Boundary terms in a cluster bound for the infinite-U Hubbard model on the honeycomb lattice at n = 1/2

Spin-½ electrons move on an infinite two-dimensional lattice with sites A and B in each cell, and the operators c are projected so that no site is doubly occupied. Each cell's bonds, with the far end's cell offset in brackets, are A–B, B–A(1,0), B–A(0,1). Each site has three bonds.

  H = −Σ_bonds t T_ij,

with T_ij = Σ_σ (c†_iσ c_jσ + h.c.) and n_i = n_i↑ + n_i↓. Here t = 1. There are n = 1/2 electrons per site, or 1 per cell, and e is the ground-state energy per site.

Take the cluster A01 B01 A02 B10 A11 B11, with sites numbered 1 to 6 in that order. Sites are named by position, so B10 is site B of cell (1,0). Which equalities between the means of equivalent operators raise its lower bound on e most, once the weights of H's own terms are optimized?

Bounds are rounded outwards (lower ones down, upper ones up). Gaps and percentages come from the printed numbers.

Averaging a ground state over the lattice's symmetries keeps its energy and gives equivalent terms equal means. All sites are equivalent. So if a cluster operator h has the same total coefficient, for each type of term, as one cell of H − μ Σ n_i, then 2e − μ = ⟨h⟩, which is at least the lowest level λ of h over all sectors of particle number and Sᶻ. Each bound has its own best μ, and a cluster's means refer to a mixture of the lowest states of h with the right density. The cluster has the bonds 12 23 25 45 56. Equal weights give
  h = −0.6(T_12 + T_23 + T_25 + T_45 + T_56) − μ[(1/3)(n_1 + n_2 + n_3 + n_4 + n_5 + n_6)],
and e ≥ −0.9358 at μ ≈ 0.00. The largest sector has 90 states. Some of the means that should agree are (uncertified)
  T_12 0.672, T_25 0.431.
The optimized weights, at μ = 0, round to
  h = −2.02(T_12 + T_23 + T_45 + T_56)/4 − 0.98 T_25 − 0.03(n_1 + n_3 + n_4 + n_6)/4 + 0.03(n_2 + n_5)/2.
With 0, 1, 2, … electrons the lowest levels are about 0.00, −1.35, −1.778, −1.825, −1.791, −1.37, 0.00. The proved minimum gives e ≥ −1.8250/2 = −0.9125.

Upper bounds come from trial states. Uncorrelated sites, filled at random, have energy 0. A Fermi sea with one fixed spin direction on each site (a net spin of 0.25 per site) gives e ≤ −0.7872. Separate strips holding 11/12 of the bonds, in matrix-product states of bond dimension 50, give e ≤ −0.7393. A gap is the distance from a lower bound to −0.7872, relative to the energy 0.7872 gained over the uncorrelated sites.

If operators F and G are equivalent in the lattice, a multiple of F − G may be added to h, and the best one forces ⟨F⟩ = ⟨G⟩. Below, operators are averaged over the permutations generated by (4 6), (1 3) and (1 4)(2 5)(3 6). We write S_i for the spin at i and S_ij = ½ c†_i σ c_j + h.c. (σ being the Pauli matrices). For the five types of operator whose means disagree most, among simple ones on up to three orbitals, imposing just the most violated relation gives
  T_13 − T_15, with mean 0.314: e ≥ −0.8974;
  n_2 T_13 − n_2 T_15, with mean 0.242: e ≥ −0.8978;
  n_2 T_46 − n_1 T_35, with mean 0.161: e ≥ −0.8976;
  S_2·S_45 − S_1·S_23, with mean 0.154: e ≥ −0.8997;
  S_1·S_5 − S_1·S_3, with mean 0.127: e ≥ −0.8996.
Each step below makes such trials and keeps the best, reoptimizing all coefficients. An arrow is a translation, and ~ another symmetry.
step | F | G | their sites | ⟨F⟩, ⟨G⟩ before | both after | lower bound | its rise as a share of the starting gap
1 | T_13 | T_15 | A01 A02 ~ A01 A11 | 0.576, 0.262 | 0.303 | −0.8974 | 12%
2 | S_1·S_25 | S_2·S_45 | A01 B01 A11 ~ B01 B10 A11 | −0.100, −0.117 | −0.102 | −0.8956 | 1.4%
3 | S_2·S_15 | S_2·S_13 | B01 A01 A11 ~ B01 A01 A02 | −0.123, −0.144 | −0.121 | −0.8909 | 3.8%
4 | S_2·S_46 | S_1·S_35 | B01 B10 B11 ~ A01 A02 A11 | −0.031, −0.044 | −0.037 | −0.8898 | 0.9%
5 | n_1 n_3 | n_1 n_5 | A01 A02 ~ A01 A11 | 0.256, 0.245 | 0.244 | −0.8893 | 0.4%
6 | n_1 T_35 | n_2 T_46 | A01 A02 A11 ~ B01 B10 B11 | 0.143, 0.125 | 0.134 | −0.8882 | 0.9%
7 | S_1·S_23 | S_2·S_45 | A01 B01 A02 ~ B01 B10 A11 | −0.077, −0.099 | −0.098 | −0.8876 | 0.5%
8 | n_1 S_3·S_5 | n_2 S_4·S_6 | A01 A02 A11 ~ B01 B10 B11 | −0.028, −0.031 | −0.029 | −0.8874 | 0.2%
9 | n_2 S_1·S_5 | n_2 S_1·S_3 | B01 A01 A11 ~ B01 A01 A02 | −0.003, −0.006 | −0.005 | −0.8871 | 0.2%
10 | n_2 n_5 | n_1 n_2 | B01 A11 ~ A01 B01 | 0.173, 0.169 | 0.170 | −0.8865 | 0.5%
11 | n_1 T_25 | n_1 T_23 | A01 B01 A11 ~ A01 B01 A02 | 0.300, 0.290 | 0.295 | −0.8858 | 0.6%

Optimizing the weights of H's terms imposes 2 relations and gives −0.9125. Whole families add to that:
family | more relations | lower bound | share of that gap closed
+ S_k·S_ij | 4 | −0.8903 | 18%
+ n_k S_i·S_j | 4 | −0.8953 | 14%
+ n_k T_ij | 4 | −0.8961 | 13%
+ T_ij | 1 | −0.8974 | 12%
+ S_i·S_j | 2 | −0.8995 | 10%
+ n_i n_j | 2 | −0.9093 | 2.6%
+ n_k n_i n_j | 1 | −0.9094 | 2.5%
+ the families on up to two orbitals together | 5 | −0.8961 | 13%
+ the families on up to three orbitals together | 18 | −0.8839 | 23%
The single families' largest mismatches at the optimized weights are S_2·S_45 −0.068 against S_1·S_23 −0.222; n_1 S_3·S_5 0.000 against n_2 S_4·S_6 −0.074; n_2 T_13 0.288 against n_2 T_15 0.046; T_13 0.576 against T_15 0.262; S_1·S_5 −0.032 against S_1·S_3 −0.159; n_1 n_5 0.243 against n_1 n_3 0.212; n_1 n_2 n_5 0.042 against n_1 n_2 n_3 0.029.
The last row took 0.2 s from a warm start, and the eleven chosen relations reach 93% of its gain over their starting point.

Result: −0.8839 ≤ e ≤ −0.7872, a gap of 12%. The lower bound comes from adding the families on up to three orbitals together, by a separate certificate that is not shown.